The order of the levels of a sum of inverse powers

In the continuum in three dimensions, H = −∇² + V(r) (ħ = 1, mass ½), with V(r) = −2/r − 1/r^(3/2). A level's label starts with its number of radial nodes plus ℓ + 1. In what order do the lowest levels come, and how short a proof does each step have?

Bounds are rounded outwards (lower ones down, upper ones up), and each staircase's heights away from the curve that it bounds, sometimes with an extra margin. Gaps between levels come from the printed numbers.

At a fixed energy ε, w = √r times the radial function obeys w″ = Qw in the variable ln r, with Q = (ℓ + ½)² + r²(V − ε). By Sturm's theorem its zeros count the sector's levels below ε, and raising Q can only remove zeros. So a staircase above Q can prove that one level is below ε, and a staircase below Q that the next is above. The table lists consecutive levels from a validated integration, with the running number of states, not counting spin. It then gives the gap to the next level, between the middles of their intervals and relative to the lower one's binding energy, a separating ε, and the fewest steps found for the two staircases, with at most 60 each and round radii.

level | E between | states | gap | ε | steps
1s | −3.800 and −3.799 | 1 | 85% | −1.5 | 6 + 4
2s | −0.5701 and −0.5700 | 2 | 22% | −0.48 | 24 + 16
2p | −0.4432 and −0.4431 | 5 | 54% | −0.32 | 7 + 8
3s | −0.2040 and −0.2039 | 6 | 16% | −0.182 | 37 + 36
3p | −0.1722 and −0.1721 | 9 | 7.1% | −0.164 | 47 + 34
3d | −0.1599 and −0.1598 | 14 | 36% | −0.14 | 10 + 12
4s | −0.1016 and −0.1015 | 15 | 12% | – | none found
4p | −0.08949 and −0.08948 | 18 | 5.5% | – | none found
4d | −0.08454 and −0.08453 | 23 | – | – | –

Three of these pairs of staircases are written out below. On a step of height ±k², let a be k times its length in ln r. Then y = w′/w becomes k(y + k tanh a)/(k + y tanh a) for +k², and k(y − k tan a)/(k + y tan a) for −k². A finite first step starts w at y = k, and the last step adds a zero if it's entered with y < −k. A wall is an infinitely high step, which starts w at zero or ends the count. Each row gives the radius where a step ends, its height (proved in interval arithmetic), a, the new y and the zeros so far. The proof itself uses unrounded a and y.

For 2s < −0.48, Q = 0.25 − √r − 2r + 0.48r², and a staircase above Q must give at least two zeros:
r | height | a | y | zeros
0.0089 | 0.26 | – | 0.5099 | 0
0.0255 | 0.14 | 0.3939 | 0.4304 | 0
0.045 | 0.04 | 0.1136 | 0.3643 | 0
0.067 | −0.05 | 0.08900 | 0.3006 | 0
0.094 | −0.14 | 0.1267 | 0.2295 | 0
0.13 | −0.24 | 0.1588 | 0.1405 | 0
0.165 | −0.36 | 0.1430 | 0.05229 | 0
0.205 | −0.47 | 0.1488 | −0.04992 | 0
0.26 | −0.59 | 0.1826 | −0.1940 | 0
0.31 | −0.74 | 0.1513 | −0.3368 | 0
0.39 | −0.88 | 0.2154 | −0.5882 | 0
0.48 | −1.08 | 0.2158 | −0.9316 | 0
0.6 | −1.29 | 0.2534 | −1.556 | 0
1.35 | −1.55 | 1.010 | 3.577 | 1
1.85 | −2.73 | 0.5206 | 1.173 | 1
3 | −3.16 | 0.8594 | −0.5033 | 1
3.5 | −2.74 | 0.2552 | −1.016 | 1
4 | −2.06 | 0.1917 | −1.500 | 1
4.6 | −0.93 | 0.1348 | −2.067 | 1
5.2 | 0.55 | 0.09092 | −2.676 | 1
6 | 3.09 | 0.2515 | −3.589 | 1
7.3 | 8.53 | 0.5728 | −5.705 | 1
9.9 | 24.35 | 1.503 | 26.19 | 2
∞ | wall | – | – | 2

For 2p > −0.48, Q = 2.25 − √r − 2r + 0.48r², and a staircase below Q must give no zeros:
r | height | a | y | zeros
0.36 | 0.99 | – | 0.9950 | 0
0.57 | 0.51 | 0.3282 | 0.8472 | 0
0.75 | 0.15 | 0.1063 | 0.7212 | 0
0.93 | −0.16 | 0.08604 | 0.5943 | 0
1.1 | −0.42 | 0.1088 | 0.4758 | 0
1.3 | −0.68 | 0.1378 | 0.3347 | 0
1.5 | −0.9 | 0.1358 | 0.1957 | 0
1.8 | −1.14 | 0.1947 | −0.01429 | 0
3.1 | −1.34 | 0.6293 | −0.8648 | 0
3.6 | −1.1 | 0.1568 | −1.185 | 0
4.1 | −0.63 | 0.1032 | −1.499 | 0
4.6 | 0.09 | 0.03452 | −1.799 | 0
5.3 | 1.06 | 0.1458 | −2.209 | 0
6.2 | 2.83 | 0.2638 | −2.685 | 0
7.7 | 5.81 | 0.5223 | −3.282 | 0
∞ | 12.53 | – | k ≈ 3.540 | 0

For 2p < −0.32, Q = 2.25 − √r − 2r + 0.32r², and a staircase above Q must give at least one zero:
r | height | a | y | zeros
0.76 | 2.26 | – | 1.503 | 0
1.45 | 0.05 | 0.1445 | 0.7816 | 0
2.2 | −1.18 | 0.4529 | 0.1874 | 0
4.9 | −2.08 | 1.155 | −2.378 | 0
6.4 | 0.03 | 0.04626 | −6.489 | 0
10.5 | 13.29 | 1.805 | 4.424 | 1
∞ | wall | – | – | 1

For 3s > −0.32, Q = 0.25 − √r − 2r + 0.32r², and a staircase below Q must give at most two zeros:
r | height | a | y | zeros
0.021 | 0.06 | – | 0.2449 | 0
0.071 | −0.16 | 0.4873 | 0.02491 | 0
0.165 | −0.48 | 0.5842 | −0.4231 | 0
0.36 | −1.03 | 0.7918 | −2.512 | 0
1.45 | −3.19 | 2.488 | −0.5514 | 1
6.4 | −4.71 | 3.222 | −0.7421 | 2
9.1 | −1.98 | 0.4953 | −2.101 | 2
∞ | 5.53 | – | k ≈ 2.352 | 2

For 3d < −0.14, Q = 6.25 − √r − 2r + 0.14r², and a staircase above Q must give at least one zero:
r | height | a | y | zeros
1.9 | 6.26 | – | 2.502 | 0
3 | 1.58 | 0.5741 | 1.552 | 0
3.9 | −0.22 | 0.1231 | 1.060 | 0
4.8 | −1.39 | 0.2448 | 0.6252 | 0
5.9 | −2.31 | 0.3136 | 0.1167 | 0
9.7 | −3.09 | 0.8740 | −1.838 | 0
11.5 | −1.62 | 0.2167 | −3.105 | 0
14.5 | 2.88 | 0.3934 | −7.834 | 0
22 | 25.32 | 2.098 | 5.780 | 1
∞ | wall | – | – | 1

For 4s > −0.14, Q = 0.25 − √r − 2r + 0.14r², and a staircase below Q must give at most three zeros:
r | height | a | y | zeros
0.016 | 0.09 | – | 0.3000 | 0
0.061 | −0.12 | 0.4636 | 0.08850 | 0
0.13 | −0.37 | 0.4603 | −0.1987 | 0
0.235 | −0.7 | 0.4953 | −0.7466 | 0
0.42 | −1.22 | 0.6414 | −3.172 | 0
1.35 | −3.36 | 2.140 | −0.08347 | 1
2.1 | −4.79 | 0.9670 | −3.447 | 1
4.8 | −8.32 | 2.385 | −0.3389 | 2
13 | −9.63 | 3.092 | −0.1834 | 3
16 | −5.7 | 0.4957 | −1.538 | 3
20 | 0.08 | 0.06311 | −2.314 | 3
∞ | 11.77 | – | k ≈ 3.431 | 3